Consistent marginals for the spin-(1, ½) Heisenberg two-leg ladder with four-spin exchange

Each cell n ∈ ℤ has spins aₙ and bₙ of lengths 1 and ½ (ħ = 1), and

H = Σₙ [aₙ·aₙ₊₁ + bₙ·bₙ₊₁ − 0.75 aₙ·bₙ + 0.5 (aₙ·aₙ₊₁)(bₙ·bₙ₊₁)].

Bound the ground-state energy per cell, e, by requiring a cluster's density matrix to look translation invariant.

Gaps and percentages come from the printed, rounded numbers, unless stated otherwise.

On the consecutive sites a₁, b₁, a₂, b₂, a₃ (written a₁…a₃), sharing each term equally among its copies gives

K = (1/2) [a₁·a₂ + a₂·a₃ + (a₁·a₂)(b₁·b₂)] + b₁·b₂ − (3/8) (a₁·b₁ + a₂·b₂),

whose translates add up to H. The lowest sectors of K begin at −1.648 for total spin 0 (4 multiplets), −2.007803 for 1 (9) and −1.658 for 2 (8). So e ≥ −2.0079 (bounds are verified and rounded outwards). Averaged over translations, the true state has the same reduced density matrix (marginal) on a₁b₁a₂ and a₂b₂a₃, and minimizing ⟨K⟩ under that condition raises the bound to −1.9114. To see what matters, each row below requires one more operator to have the same mean on all its copies in the cluster. Each was picked for its gain and simplicity, from up to 13 tried at that step.

operator | copies' means in the previous optimal density matrix | e ≥ | part of the full gain so far | lost if only this row is dropped (from unrounded values)
aₙ·aₙ₊₁ | −0.99, −1.77 | −1.9486 | 61% | 7%
bₙ·aₙ₊₁ | −0.43, −0.66 | −1.9266 | 84% | 26%
{bₙ·aₙ, aₙ·aₙ₊₁} (anticommutator) | −1.20, −1.11 | −1.9149 | 96% | 13%
(aₙ·aₙ₊₁)² | 2.602, 2.569 | −1.9132 | 98% | 2%

The multipliers of these conditions add terms that cancel between translates. Rounded, they give the certificate

K′ = a₁·a₂ + b₁·b₂ − 0.375 a₁·b₁ − 0.375 a₂·b₂ + 0.5 (a₁·a₂)(b₁·b₂) + 0.5 b₁·a₂ − 0.5 b₂·a₃ − 0.3 {b₁·a₁, a₁·a₂} + 0.3 {b₂·a₂, a₂·a₃} + 0.1 (a₁·a₂)² − 0.1 (a₂·a₃)².

The lowest sectors of K′ begin at −1.807 for total spin 0, −1.91804 for 1 and −1.880 for 2. So e ≥ −1.9181. The last row's −1.9132 uses the multipliers before rounding, and the full −1.9114 uses all the conditions, in separate certificates.

Matrix-product states of bond dimension χ give e ≤ −1.731 (χ = 2), −1.782 (χ = 4), −1.811 (χ = 8), −1.818 (χ = 16) and −1.819 (χ = 32). The best product state found has −1.500, so the correlation energy is about 0.319. The table's three lower bounds impose no condition, equal means for the terms of H, and equal marginals. The gap from the third to −1.819 is given relative to the correlation energy.

best cluster tried of each length | states | no condition | terms of H | marginals | gap | time
a₁…a₃ | 108 | −2.0079 | −1.948 | −1.9114 | 29% | 0.1 s
a₁…b₃ | 216 | −1.922 | −1.921 | −1.884 | 20% | 0.1 s
b₁…b₄ | 432 | −2.015 | −1.921 | −1.882 | 20% | 0.2 s
a₁…b₄ | 1296 | −1.924 | −1.898 | −1.882 | 20% | 0.4 s
a₁…a₅ | 3888 | −1.913 | −1.865 | −1.849 | 9.4% | 7 s

Hence −1.849 ≤ e ≤ −1.819. The lower bound comes from the marginals on a₁…a₅, by a separate certificate that is not printed. On a₁…a₅, operators outside H close 35% of the gap left at −1.865.

uncertified mean | optimum on 5 spins | on 9 | trial state
aₙ·aₙ₊₁ | −1.451 | −1.369 | −1.327
bₙ·bₙ₊₁ | −0.554 | −0.394 | −0.378
aₙ·bₙ | 0.435 | 0.449 | 0.452
(aₙ·aₙ₊₁)(bₙ·bₙ₊₁) | 0.841 | 0.501 | 0.450
bₙ·aₙ₊₁ | −0.529 | −0.520 | −0.507
{bₙ·aₙ, aₙ·aₙ₊₁} | −1.157 | −1.144 | −1.119
(aₙ·aₙ₊₁)² | 2.584 | 2.465 | 2.395

The optimum has entropy 1.61 bits on a₁…a₃ but 2.43 on a₁b₁a₂, a drop that no translation-invariant state can have. On a₁…a₅ the drop is 0.64 bits.

With coefficient g on O = (aₙ·aₙ₊₁)(bₙ·bₙ₊₁), equal marginals within a₁…b₄ and freshly optimized trial states with χ ≤ 16 give:

g | e ≥ | e ≤ | product state | gap | ⟨O⟩ at the optimum | in the trial state
0.25 | −2.028 | −1.937 | −1.563 | 24% | 0.616 | 0.507
0.5 | −1.882 | −1.818 | −1.500 | 20% | 0.548 | 0.449
0.75 | −1.756 | −1.716 | −1.438 | 14% | 0.451 | 0.358
1 | −1.746 | −1.653 | −1.375 | 33% | −0.252 | −0.070
1.5 | −1.893 | −1.776 | −1.273 | 23% | −0.324 | −0.292